4 fermions (2 up, 2 down) with linear forces in 3D

In the 3D continuum (ħ = 1), 4 fermions (2 up, 2 down) have H = Σ pᵢ²/2 + Σ rᵢⱼ, with 6 pairs. Bound the lowest energy E at zero total momentum.

Final and intermediate bounds are rounded outwards (lower ones down, upper ones up), with their coefficients rounded in the safe direction. Gaps come from the printed numbers.

1. Hall and Post's identity. At zero total momentum Σ pᵢ² = Σ (pᵢ − pⱼ)²/4, so H is 1/2 of a sum over pairs of h = −∇² + 2r. Total spin at least 0 makes at least 3·4·2/8 = 3 of the 6 pairs triplets on average, and those are odd in r. Odd levels lie higher, so that least number is the worst case.

2. A Coulomb envelope. Positive powers of r are convex in 1/r, so they lie above their tangents, and −∇² − g/r ≥ −g²/(2ℓ + 2)² at angular momentum ℓ.
Touching at r = 1, h ≥ −∇² + 4 − 2/r ≥ 4 − 2²/4 = 3 for even pairs.
Touching at r = 1.6, h ≥ −∇² + 6.4 − 5.12/r ≥ 6.4 − 5.12²/16 = 4.7616 for odd pairs.
So E ≥ (3/2)·3 + (3/2)·4.7616 ≥ 11.642.

3. Local energies. If φu > 0 and Q = r(h − ε)(φu)/φ ≥ 0, then h ≥ ε at that angular momentum, by Barta's inequality. The polynomial u is the series solution of Q = 0, cut off and rounded down.
Even pairs are lowest at ℓ = 0.
ε = 3.3, φ = exp(−1.4r): Q = −ru″ − (2 − 2.8r)u′ + (2.8 − 5.26r + 2r²)u.
Then u = 1 + 1.4r gives Q ≥ 2.58r − 5.37r² + 2.8r³ ≥ 0, as 5.37² ≤ 4·2.58·2.8.
ε = 3.52, φ = exp(−2r): Q = −ru″ − (2 − 4r)u′ + (4 − 7.52r + 2r²)u.
Then u = 1 + 2r + 1.41r² gives Q ≥ 0.02r + 3.88r² − 6.604r³ + 2.82r⁴ ≥ 0, as 6.604² ≤ 4·3.88·2.82.
ε = 3.60, φ = exp(−2.4r): Q = −ru″ − (2 − 4.8r)u′ + (4.8 − 9.36r + 2r²)u.
Then u = 1 + 2.4r + 2.28r² + 1.03r³ gives Q ≥ 0.008r² + 3.235r³ − 5.081r⁴ + 2.06r⁵ ≥ 0, as 5.081² ≤ 4·3.235·2.06.
Odd pairs are lowest at ℓ = 1.
ε = 4.9, φ = r·exp(−1.6r): Q = −ru″ − (4 − 3.2r)u′ + (6.4 − 7.46r + 2r²)u.
Then u = 1 + 1.6r gives Q ≥ 7.9r − 9.94r² + 3.2r³ ≥ 0, as 9.94² ≤ 4·7.9·3.2.
ε = 5.09, φ = r·exp(−2r): Q = −ru″ − (4 − 4r)u′ + (8 − 9.09r + 2r²)u.
Then u = 1 + 2r + 1.49r² gives Q ≥ 0.01r + 7.66r² − 9.545r³ + 2.98r⁴ ≥ 0, as 9.545² ≤ 4·7.66·2.98.
ε = 5.19, φ = r·exp(−2.4r): Q = −ru″ − (4 − 4.8r)u′ + (9.6 − 10.95r + 2r²)u.
Then u = 1 + 2.4r + 2.361r² + 1.169r³ gives Q ≥ 0.0092r² + 7.0030r³ − 8.0786r⁴ + 2.338r⁵ ≥ 0, as 8.0786² ≤ 4·7.0030·2.338.
The first polynomials give E ≥ (3/2)·3.3 + (3/2)·4.9 = 12.3, and the last E ≥ (3/2)·3.60 + (3/2)·5.19 = 13.185.

4. A trial state. Fill the unit oscillator's orbitals, labelled by Cartesian quanta: (0,0,0) (1,0,0) for both spins. The pair distribution follows from the form factors ⟨a|e^(ik·r)|b⟩, quoted without e^(−x/2), where x = k²/2. Each mode contributes the Laguerre polynomial Lₙ(y) on the diagonal, and the squared modulus (m!/n!)y^(n−m)[Lₘ^(n−m)(y)]² between m < n quanta, with y half the square of that component of k. The squared form factors between different orbitals average to x/3 for (0,0,0)(1,0,0).
Averaged over directions, the square of the diagonal form factors' sum is 16 − 16x/3 + 0.8x².
Exchange removes the sum of all squared moduli, 2 + x²/5 (each spin).
Halving the rest, Σ⟨e^(ik·rᵢⱼ)⟩ = (6 − 8x/3 + x²/5)e^(−x). By Fourier transformation, xʲe^(−x) adds to ⟨rˢ⟩ the Gaussian's value times (−s/2)(1 − s/2)…(j − 1 − s/2).
In Σ⟨rᵢⱼ⟩ the powers of x count as 1, −1/2, −1/4 times 2√(2/π), which gives (6 + 4/3 − 0.05)·2√(2/π) ≤ 11.623.
No particle can lose a quantum, so the centre of mass is in its ground state, and the relative motion has the oscillator energy 2 + 9/2 = 13/2, half of it kinetic.

5. The upper bound. Stretching that state by t gives ⟨H⟩ ≤ 13/(4t²) + 11.623t. At t = 0.82, E ≤ 14.365.

Result: 13.185 ≤ E ≤ 14.365. Relative to the trial state's kinetic energy, (13/4)/0.82² ≈ 4.83, the gaps are 56.4% (Coulomb envelope), 42.8% (first polynomial) and 24.4% (last polynomial). The pair's numerical solution, which guided each ε, would give 13.571 (uncertified).

Second case. 4 bosons have H = Σ pᵢ²/2 + Σ rᵢⱼ, with 6 pairs.

1. Hall and Post's identity. At zero total momentum Σ pᵢ² = Σ (pᵢ − pⱼ)²/4, so H is 1/2 of a sum over pairs of h = −∇² + 2r.

2. A Coulomb envelope.
Touching at r = 1, h ≥ −∇² + 4 − 2/r ≥ 4 − 2²/4 = 3.
So E ≥ 3·3 = 9.

3. Local energies.
ε = 3.3, φ = exp(−1.4r): Q = −ru″ − (2 − 2.8r)u′ + (2.8 − 5.26r + 2r²)u.
Then u = 1 + 1.4r gives Q ≥ 2.58r − 5.37r² + 2.8r³ ≥ 0, as 5.37² ≤ 4·2.58·2.8.
ε = 3.52, φ = exp(−2r): Q = −ru″ − (2 − 4r)u′ + (4 − 7.52r + 2r²)u.
Then u = 1 + 2r + 1.41r² gives Q ≥ 0.02r + 3.88r² − 6.604r³ + 2.82r⁴ ≥ 0, as 6.604² ≤ 4·3.88·2.82.
ε = 3.60, φ = exp(−2.4r): Q = −ru″ − (2 − 4.8r)u′ + (4.8 − 9.36r + 2r²)u.
Then u = 1 + 2.4r + 2.28r² + 1.03r³ gives Q ≥ 0.008r² + 3.235r³ − 5.081r⁴ + 2.06r⁵ ≥ 0, as 5.081² ≤ 4·3.235·2.06.
ε = 3.66, φ = exp(−2.8r): Q = −ru″ − (2 − 5.6r)u′ + (5.6 − 11.5r + 2r²)u.
Then u = 1 + 2.8r + 3.31r² + 2.117r³ + 0.7477r⁴ gives Q ≥ 0.004r² + 0.0018r³ + 3.2101r⁴ − 4.3646r⁵ + 1.4954r⁶ ≥ 0, as 4.3646² ≤ 4·3.2101·1.4954.
The first polynomial gives E ≥ 3·3.3 = 9.9, and the last E ≥ 3·3.66 = 10.98.

4. A trial state. With all 4 in exp(−r²/2), the relative motion has the oscillator energy 9/2, half of it kinetic, and Σ⟨rᵢⱼ⟩ = 6·2√(2/π) ≤ 9.5747.

5. The upper bound. Stretching that state by t gives ⟨H⟩ ≤ 9/(4t²) + 9.5747t. At t = 0.78, E ≤ 11.167.

Result: 10.98 ≤ E ≤ 11.167. Relative to the trial state's kinetic energy, (9/4)/0.78² ≈ 3.70, the gaps are 58.6% (Coulomb envelope), 34.2% (first polynomial) and 5.1% (last polynomial). The pair's numerical solution would give 11.135 (uncertified).